Boundary terms in a cluster bound for the Hubbard model on a chain with triangles, four-rings and three sites per cell at n = 5/6

Spin-½ electrons move on an infinite one-dimensional lattice with sites A, B and C in each cell. Each cell's bonds, with the far end's cell offset in brackets, are of four types:
  α: A–B
  β: A–C, B–C
  γ: A–B(1)
  δ: C–C(1)
Coordination numbers are 3 for A and B, and 4 for C.

  H = −Σ_bonds t T_ij + Σ_sites U d_i,

with T_ij = Σ_σ (c†_iσ c_jσ + h.c.), n_i = n_i↑ + n_i↓ and d_i = n_i↑ n_i↓. Here t = 1 and U = 1. There are n = 5/6 electrons per site, or 5/2 per cell, and e is the ground-state energy per site.

Take the cluster A0 B0 C0 B1 C1, with sites numbered 1 to 5 in that order. Sites are named by position, so B1 is site B of cell 1. Which equalities between the means of equivalent operators raise its lower bound on e most, starting from equal weights?

Bounds are rounded outwards (lower ones down, upper ones up). Gaps and percentages come from the printed numbers.

Averaging a ground state over the lattice's symmetries keeps its energy and gives equivalent terms equal means. The equivalent sites are A ~ B. So if a cluster operator h has the same total coefficient, for each type of term, as one cell of H − μ Σ n_i, then 3e − 2.5μ = ⟨h⟩, which is at least the lowest level λ of h over all sectors of particle number and Sᶻ. Each bound has its own best μ, and a cluster's means refer to a mixture of the lowest states of h with the right density. The cluster has the bonds α 12, β 13 23 45, γ 14, δ 35. Equal weights give
  h = −(T_12 + T_14 + T_35) − (2/3)(T_13 + T_23 + T_45) + (2/3)(d_1 + d_2 + d_4) + 0.5(d_3 + d_5) − μ[(2/3)(n_1 + n_2 + n_4) + 0.5(n_3 + n_5)],
and e ≥ −1.5378 at μ ≈ −0.18. The largest sector has 100 states. Some of the means that should agree are (uncertified)
  d_1 0.183, d_2 0.169, d_4 0.042;
  d_3 0.100, d_5 0.352;
  T_13 0.667, T_23 0.446, T_45 1.013;
  n_1 0.917, n_2 0.909, n_4 0.506;
  n_3 0.676, n_5 1.216.

Upper bounds come from trial states. Uncorrelated sites, filled at random so as to minimize just the on-site terms, have energy 0. A Hartree–Fock state with no appreciable local spins and about equal densities on equivalent sites gives e ≤ −1.3491. Matrix-product states of bond dimension 16, 40 and 100 give e ≤ −1.3196, −1.3505 and −1.3590. A gap is the distance from a lower bound to −1.3590, relative to the energy 1.3590 gained over the uncorrelated sites.

If operators F and G are equivalent in the lattice, a multiple of F − G may be added to h, and the best one forces ⟨F⟩ = ⟨G⟩. We write S_i for the spin at i, X_ij = Σ_σ (c†_iσ c_jσ + h.c.) n_i,−σ, S_ij = ½ c†_i σ c_j + h.c. (σ being the Pauli matrices) and R_kij = c†_k↑ c†_k↓ (c_i↓ c_j↑ + c_j↓ c_i↑) + h.c. For the five types of operator whose means disagree most, among simple ones on up to three orbitals, imposing just the most violated relation gives
  T_34 − T_15, with mean 1.103: e ≥ −1.5234;
  n_5 T_34 − n_3 T_15, with mean 1.054: e ≥ −1.5239;
  n_1 T_34 − n_4 T_15, with mean 0.932: e ≥ −1.5228;
  n_1 n_5 − n_3 n_4, with mean 0.813: e ≥ −1.5225;
  n_1 T_35 − n_4 T_35, with mean 0.778: e ≥ −1.5253.
Each step below makes such trials and keeps the best, reoptimizing all coefficients. An arrow is a translation, and ~ another symmetry.
step | F | G | their sites | ⟨F⟩, ⟨G⟩ before | both after | lower bound | its rise as a share of the starting gap
1 | n_1 n_5 | n_3 n_4 | A0 C1 ~ C0 B1 | 1.091, 0.278 | 0.682 | −1.5225 | 8.6%
2 | X_43 | X_15 | B1 C0 ~ A0 C1 | 0.228, 0.068 | 0.127 | −1.5143 | 4.6%
3 | T_23 | T_13 | B0 C0 ~ A0 C0 | 0.864, 0.552 | 0.706 | −1.5082 | 3.4%
4 | R_435 | R_135 | B1 C0 C1 ~ A0 C0 C1 | 0.066, −0.004 | 0.008 | −1.5073 | 0.5%
5 | n_4 T_35 | n_1 T_35 | B1 C0 C1 ~ A0 C0 C1 | 0.940, 0.867 | 0.926 | −1.5068 | 0.3%
6 | d_1 T_35 | d_4 T_35 | A0 C0 C1 ~ B1 C0 C1 | 0.138, 0.098 | 0.125 | −1.5056 | 0.7%
7 | n_5 T_34 | n_3 T_15 | C1 C0 B1 ~ C0 A0 C1 | 0.030, −0.049 | −0.020 | −1.5050 | 0.3%
8 | X_13 | X_23 | A0 C0 ~ B0 C0 | 0.319, 0.267 | 0.299 | −1.5039 | 0.6%
9 | n_2 | n_1 | B0 ~ A0 | 0.859, 0.793 | 0.816 | −1.5029 | 0.6%
10 | S_1·S_34 | S_4·S_15 | A0 C0 B1 ~ B1 A0 C1 | −0.153, −0.181 | −0.149 | −1.5024 | 0.3%
11 | n_2 T_13 | n_1 T_23 | B0 A0 C0 ~ A0 B0 C0 | 0.388, 0.364 | 0.364 | −1.5021 | 0.2%
12 | n_2 d_3 | n_4 d_5 | B0 C0 → B1 C1 | 0.102, 0.080 | 0.097 | −1.5015 | 0.3%
13 | n_5 d_4 | n_3 d_2 | C1 B1 → C0 B0 | 0.101, 0.078 | 0.084 | −1.5008 | 0.4%
14 | n_5 | n_3 | C1 → C0 | 0.872, 0.846 | 0.863 | −1.5005 | 0.2%
15 | d_1 T_45 | d_4 T_13 | A0 B1 C1 ~ B1 A0 C0 | 0.090, 0.065 | 0.082 | −1.4999 | 0.3%

At step 2 the largest mismatch, 0.317 between n_1 T_23 and n_2 T_13, would have gained 0.0030, against 0.0082 for the one kept. Steps 1, 2, 4, 5, 6, 7, 8, 10, 11, 12, 13 and 15 bring in operators that h did not contain. Rounded to three decimals, the final certificate, at μ = −0.141, adds to h
  0.029(n_1 n_5 − n_3 n_4) + 0.125(X_43 − X_15) + 0.199(T_23 − T_13) + 0.008(R_435 − R_135) + 0.048(n_4 T_35 − n_1 T_35) + 0.265(d_1 T_35 − d_4 T_35) + 0.001(n_5 T_34 − n_3 T_15) + 0.226(X_13 − X_23) + 0.088(n_2 − n_1) + 0.158(S_1·S_34 − S_4·S_15) + 0.006(n_2 T_13 − n_1 T_23) + 0.252(n_2 d_3 − n_4 d_5) + 0.195(n_5 d_4 − n_3 d_2) + 0.129(n_5 − n_3) + 0.123(d_1 T_45 − d_4 T_13).
With 0, 1, 2, … electrons the lowest levels are about 0.00, −2.04, −3.95, −4.147, −4.147, −4.147, −4.147, −2.68, −0.92, 1.46, 3.85. The proved minimum gives e ≥ [−4.1473 − 0.141 × 2.5]/3 ≥ −1.5000. A separate certificate, not shown, has less rounded coefficients, and its own minimum over all particle numbers gives −1.4999.

Optimizing the weights of H's terms imposes 8 relations and gives −1.5070. Whole families, with P_ij = c†_i↑ c†_i↓ c_j↓ c_j↑ + h.c. and Y_ij = Σ_σ (c†_iσ c_jσ + h.c.)(n_i,−σ − n_j,−σ)², add to that:
family | more relations | lower bound | share of that gap closed
+ X_ij | 9 | −1.4984 | 5.8%
+ n_k S_i·S_j | 7 | −1.5010 | 4.1%
+ d_k T_ij | 7 | −1.5018 | 3.5%
+ R_kij | 7 | −1.5019 | 3.4%
+ S_k·S_ij | 7 | −1.5021 | 3.3%
+ n_k T_ij | 7 | −1.5026 | 3.0%
+ Y_ij | 3 | −1.5027 | 2.9%
+ d_k S_i·S_j | 7 | −1.5028 | 2.8%
+ n_i d_j | 9 | −1.5038 | 2.2%
+ T_ij | 1 | −1.5040 | 2.0%
+ n_i n_j | 3 | −1.5042 | 1.9%
+ S_i·S_j | 3 | −1.5045 | 1.7%
+ d_i d_j | 3 | −1.5049 | 1.4%
+ n_k n_i n_j | 2 | −1.5051 | 1.3%
+ P_ij | 3 | −1.5055 | 1.0%
+ the families on up to two orbitals together | 34 | −1.4973 | 6.6%
+ the families on up to three orbitals together | 78 | −1.4969 | 6.8%
The first eight families' largest mismatches at the optimized weights are X_43 0.209 against X_15 0.047; n_4 S_3·S_5 −0.072 against n_1 S_3·S_5 −0.108; d_5 T_34 −0.014 against d_3 T_15 −0.081; R_345 0.149 against R_513 0.035; S_5·S_13 −0.031 against S_3·S_45 −0.116; n_5 T_34 0.070 against n_3 T_15 −0.167; Y_34 0.144 against Y_15 0.022; d_4 S_3·S_5 0.004 against d_1 S_3·S_5 −0.012.
The last row took 1 s from a warm start, and the 15 chosen relations reach 93% of its gain over their starting point.

The gap 0.1379 of the best bound splits among the terms of H by the difference of their uncertified means:
term | coefficient per site | mean in the bound | in the best trial state | part of the gap
d_i on A and B | 2/3 | 0.134 | 0.138 | 0.003
d_i on C | 1/3 | 0.157 | 0.166 | 0.003
T_ij on α bonds | −1/3 | 1.311 | 1.385 | −0.025
T_ij on β bonds | −2/3 | 0.707 | 0.862 | −0.103
T_ij on γ bonds | −1/3 | 0.942 | 0.641 | 0.100
T_ij on δ bonds | −1/3 | 1.249 | 0.770 | 0.160

Result: −1.4969 ≤ e ≤ −1.3590, a gap of 10%. The lower bound comes from adding the families on up to three orbitals together, by a separate certificate that is not shown.